Completing the square for H₅⁴⁺ as a trigonal bipyramid

Nuclei 1–3 (charge 1) are at height z = 0, 1.5 from the z axis, at azimuths 0°, 120° and 240°; nucleus 4 (charge 1) is at (0,0,3); nucleus 5 (charge 1) is at (0,0,−3). They are held fixed. An electron in ℝ³, at distances r₁, …, r₅ from them, has H = −½Δ − 1/r₁ − … − 1/r₅ in atomic units. We bound its ground energy E from below by an inequality that holds point by point.

Bounds are rounded outwards (lower ones down, upper ones up), and the proved floor on W also leaves a small margin. Gaps, and the percentages of them closed, come from the printed numbers.

For any real vector field F, ‖∇ψ + Fψ‖² ≥ 0 shows that E is at least the infimum of W = V + ½div F − ½|F|², V being H's potential. With unit vectors uᵢ pointing away from the nuclei, div uᵢ = 2/rᵢ. So F = u₁ + u₂ + u₃ + u₄ + u₅ cancels V exactly, but reaches |F| = 5 far away and proves only E ≥ −12.5.

The point group D₃h makes the sites within {1–3} and {4,5} equivalent. The distances are
site | to 1 | to 2 | to 3 | to 4 | to 5
1 | 0 | 2.60 | 2.60 | 3.35 | 3.35
4 | 3.35 | 3.35 | 3.35 | 0 | 6

Keep those cusps but let F = Σ fᵢuᵢ weaken with tᵢ = rᵢ/(rᵢ + 2.5). Then V + ½div F = Σ [(fᵢ − Zᵢ)/rᵢ + ½uᵢ·∇fᵢ], Zᵢ being the charges. Tuning the coefficients, and then searching among round ones nearby, gives
f₁ = 1 − 2.2t₁ − 0.9t₁² + 1.6t₁(t₂+t₃) + 0.9t₁(t₄+t₅),
f₄ = 1 − 1.7t₄ − 3.1t₄² − 0.2t₄(t₁+t₂+t₃) + 0.9t₄t₅,
and the others by symmetry. Far away every t is 1, so Σ fᵢ = 3×2.9 + 2×(−3.5) = 1.7 and W = −1.445. At some nearer points, in floating point, with W from the two rounded columns before it:
point | all tᵢ | all fᵢ | V + ½div F | ½F² | W
centroid | 0.38 0.38 0.38 0.55 0.55 | 0.87 0.87 0.87 −0.70 −0.70 | −2.145 | 0.000 | −2.145
midway 1–2 | 0.34 0.34 0.47 0.55 0.55 | 0.93 0.93 0.75 −0.74 −0.74 | −2.004 | 0.075 | −2.079
midway 1–4 | 0.40 0.50 0.50 0.40 0.65 | 0.99 0.87 0.87 −0.06 −1.34 | −1.761 | 0.285 | −2.046
2.5 beyond 1, seen from the centroid | 0.50 0.66 0.66 0.67 0.67 | 1.34 1.18 1.18 −1.35 −1.35 | −0.766 | 1.031 | −1.797
2.5 beyond 4, seen from the centroid | 0.70 0.70 0.70 0.50 0.77 | 1.38 1.38 1.38 −0.49 −2.14 | −0.816 | 0.931 | −1.747
At a nucleus W stays finite, but can depend on the direction of approach: −2.11 ± 0.03 at 1 and −2.06 ± 0.09 at 4. The lowest value that a search finds is −2.1635, at the distances 1.6, 1.6, 1.6, 3.6, 2.4 from the nuclei. Points prove nothing between them, so interval arithmetic covers space, up to symmetry, with about 40000 boxes, and proves W ≥ −2.165 in all of them and beyond. Hence E ≥ −2.165.

W is concave in the coefficients, so tuning them is a convex problem. The proved floors below come from unrounded coefficients, tuned with a penalty on their size and a margin far away to spare boxes; the last column is the optimum without those, on sample points and uncertified. If ten million boxes give no proof, the penalty is raised, and the table counts only the last try. Gaps are measured from the top of −2.0984 ≤ E ≤ −2.0970, which 20 Sturmian shells give in 2.4 s.
terms in fᵢ | coefficients | E ≥ | gap/(−E) | boxes | time | optimum
tᵢ | 2 | −3.36 | 60% | 1000 | 0.5 s | −3.31
up to tᵢ² | 4 | −3.09 | 47% | 30000 | 0.5 s | −3.06
up to tᵢ⁴ | 8 | −2.34 | 12% | 60000 | 0.7 s | −2.31
up to tᵢ², tᵢtⱼ | 8 | −2.15 | 2.5% | 200000 | 2.1 s | −2.148
up to tᵢ³, tᵢtⱼ | 10 | −2.148 | 2.4% | 100000 | 3.1 s | −2.146
up to tᵢ⁴, tᵢtⱼ, tᵢ²tⱼ, tᵢtⱼ² | 20 | −2.133 | 1.7% | 400000 | 5.3 s | −2.116

From the optimum −3.06, two more powers of tᵢ close 78% of the gap, and the products tᵢtⱼ instead close 95%. In the second row, 68% of the optimum's Lagrange multipliers sit within 0.125 of {1–3}, where W swings over −2.32 ± 0.72 with the direction. With the products that swing is ± 0.02. Leaving out one product and its symmetric partners lowers the optimum −2.148 to −2.180 for t₁t₂ (2.60 apart), but widens the fourth row's optimal gap by under a fifth for t₁t₄ (3.35 apart) or t₄t₅ (6 apart).